Two strictly correlated electrons in a power-law dot

In the continuous plane, two electrons have a density ρ ∝ (1 + r²/4)⁻⁵. Pairs at distance d repel with w = 1/d − 1/√(d² + 16). V is the least mean repulsion of any plan, a joint distribution of the two positions with density ρ.

Bounds on the repulsion are rounded outwards (lower ones down, upper ones up). Gaps come from the printed numbers.

The distance is at most r₁ + r₂, with equality on opposite sides of the centre. Its mean is therefore at most ∫rρ ≈ 1.963, and as w is falling and convex, V ≥ w(∫rρ) ≥ 0.284. Convexity also makes it best to match small radii with large ones, since swapping partners brings two distances closer together whenever one pair has both larger radii. With N(r) the mean number within r, the optimal plan has N(r₁) = t and N(r₂) = 2 − t, for t uniform in (0, 1). The two radii meet at r = 0.870.

To bound its energy, cut t into K equal slices. Since w is convex, a pair's mean repulsion in a slice is at least w at its mean distance (Jensen), and at most the chord of w there, drawn across all distances that the positions' ranges allow (w at the least, if they are unbounded). For K = 5, with the chords from unrounded radii:
t | inner radius | outer radius | mean distance | repulsion ≥ | ≤
0 to 0.2 | 0 to 0.327 | 1.76 to ∞ | 0.215 + 2.28 | 0.188 | 0.339
0.2 to 0.4 | 0.327 to 0.479 | 1.41 to 1.76 | 0.4058 + 1.567 | 0.282 | 0.292
0.4 to 0.6 | 0.479 to 0.611 | 1.19 to 1.41 | 0.546 + 1.29 | 0.317 | 0.323
0.6 to 0.8 | 0.611 to 0.738 | 1.01 to 1.19 | 0.674 + 1.10 | 0.335 | 0.340
0.8 to 1 | 0.738 to 0.870 | 0.870 to 1.01 | 0.803 + 0.941 | 0.344 | 0.348

Averaging over the slices, with the last upper bound standing for V in gap/V:
K | V ≥ | V ≤ | gap/V | time
1 | 0.284 | 0.906 | 210% | <0.01 s
2 | 0.290 | 0.451 | 54% | <0.01 s
5 | 0.2932 | 0.3284 | 12% | <0.01 s
20 | 0.2956 | 0.2997 | 1.4% | 0.02 s
100 | 0.29599 | 0.29639 | 0.14% | 0.1 s
500 | 0.296040 | 0.296084 | 0.015% | 0.5 s

The dual certificate is the Kantorovich potential u, with u′(r) = w′(r + f), where f is the partner's radius, and u(∞) = 0. Then u(r₁) + u(r₂) − w(d) is greatest on the plan, where it equals 0.723, so V = ∫ρu − 0.723. Uncertified values:
r | N(r) | f | w(r + f) | u(r) | u(f)
0.071 | 0.010 | 3.32 | 0.104 | 0.721 | 0.107
0.16 | 0.050 | 2.46 | 0.173 | 0.713 | 0.184
0.28 | 0.149 | 1.91 | 0.237 | 0.694 | 0.267
0.41 | 0.304 | 1.552 | 0.285 | 0.666 | 0.342
0.51 | 0.445 | 1.35 | 0.311 | 0.641 | 0.393
0.61 | 0.599 | 1.186 | 0.329 | 0.613 | 0.439
0.71 | 0.756 | 1.0495 | 0.340 | 0.583 | 0.479
0.8 | 0.895 | 0.9434 | 0.344 | 0.556 | 0.512
0.9 | 1.043 | 0.841 | 0.345 | 0.525 | 0.544
1.1 | 1.305 | 0.671 | 0.336 | 0.464 | 0.595
1.4 | 1.594 | 0.483 | 0.305 | 0.380 | 0.648
1.9 | 1.847 | 0.283 | 0.239 | 0.269 | 0.693